Bounds on the spin states of a linear bridge between two e_g³ ions

The cluster has five orbitals and eight electrons, with model parameters in eV:
- ions A and B: orbitals z² and x²−y² at ε = −3.5, with z² raised by 0.5; U = 3, J = 0.5
- ligand L: orbital z at ε = −4; U = 4
Each atom has Σ εᵢnᵢ + U Σ nᵢ↑nᵢ↓, plus Kanamori's (U − 5J/2)nᵢnⱼ − 2J Sᵢ·Sⱼ + J(c†ᵢ↑c†ᵢ↓cⱼ↓cⱼ↑ + h.c.) for each pair of its orbitals. The hopping −t Σσ (c†ᵢσ cⱼσ + h.c.) has t = 1 for A(z²)–L(z) and B(z²)–L(z).

E(S) is this finite model's lowest energy with total spin S, measured from −11 eV, the rounded minimum without hopping. Which spin is lowest, and how much of the Hilbert space does a proof need?

Bounds are rounded outwards (lower ones down, upper ones up, after a tiny safety margin that can shift even round values). Unless stated otherwise, differences and percentages come from the printed numbers, and those marked ≤ are rounded up.

Write n(s) for an atom with n electrons and spin s. The atomic multiplets used below are
- A and B: 2(0) at −4.207 and −2.793; 3(1/2) at −3.5; 4(0) at 0
- L: 0(0) at 0; 1(1/2) at −4; 2(0) at −4

Sort the states of spin S into classes by the multiplet on each atom, merging classes that differ by a symmetry of the bond pattern. If a state's parts have lengths xₖ, then ⟨H⟩ ≥ Σ fₖxₖ² − 2Σ τₖₗxₖxₗ, where fₖ is class k's atomic energy and τₖₗ, for l < k, is the norm of the hopping between two classes. So this comparison matrix's lowest eigenvalue bounds E(S) from below. H also conserves the parity of the electron count in each of {A(z²), L(z), B(z²)}, A(x²−y²) and B(x²−y²), so each parity sector can have its own matrix, and E(S) is at least the least of their bounds. Numerically a lowest state lies in (even, even, even) for S = 0 and 1. There the matrix has five classes for S = 0 and two classes for S = 1.

class | A L B | f | τ to earlier rows, S = 0 | τ to earlier rows, S = 1 | x² at the bound, S = 0 | true weight
1 | 3(1/2) 2(0) 3(1/2) | 0 | – | – | 0.813 | 0.813
2 | 4(0) 2(0) 2(0) | 2.793 | – | no such state | 0.023 | 0.023
3 | 4(0) 1(1/2) 3(1/2) | 3.5 | 1.41 to 1, 1.31 to 2 | 1.41 to 1 | 0.157 | 0.157
4 | 4(0) 2(0) 2(0) | 4.207 | 0.541 to 3 | no such state | 0.002 | 0.002
5 | 4(0) 0(0) 4(0) | 11 | 2.00 to 3 | no such state | 0.005 | 0.005

With their entries unrounded, the matrices' lowest eigenvalues are at least −0.6218 and −0.5001. Next, keep all states below a cut in f. Alone they give an upper bound. Keeping their coupling to the rest, whose own block is replaced by floors from its comparison matrix, gives a lower bound. For S = 0 the cuts keep 3, 6 and 14 of 15 states. The last row is a verified diagonalization, and the others took 0.05 s in all.

method | E(0) | E(1)
classes by charge alone | ≥ −0.626 | ≥ −0.548
classes by multiplet | ≥ −0.622 | ≥ −0.501
classes by multiplet and parity | ≥ −0.622 | ≥ −0.501
cut at 1 eV | [−0.622, 0.001] | [−0.501, 0.001]
cut at 3 eV | [−0.622, 0.001] | [−0.501, 0.001]
cut at 6 eV | [−0.622, −0.571] | [−0.501, −0.499]
all states | [−0.6218, −0.6217] | [−0.5001, −0.4999]

For S = 0 the multiplet bound in the sector shown is tight to 10⁻⁶ eV before rounding. The ground state is a singlet, and the triplet is 121.6 to 121.9 meV higher. Given its upper bound, the rows down to classes by charge alone already exclude the other spin shown.

With every hopping scaled, the bound by multiplet and parity and a numerical eigenvector give these brackets.

factor | E(0) | E(1) | width/|E(0)|
0.25 | [−0.03601, −0.03600] | [−0.03536, −0.03535] | ≤0.03%
0.5 | [−0.14726, −0.14725] | [−0.13746, −0.13745] | ≤0.01%
1.5 | [−1.42071, −1.42070] | [−1.00001, −0.99999] | ≤0.01%
2 | [−2.44382, −2.44381] | [−1.57604, −1.57603] | ≤0.01%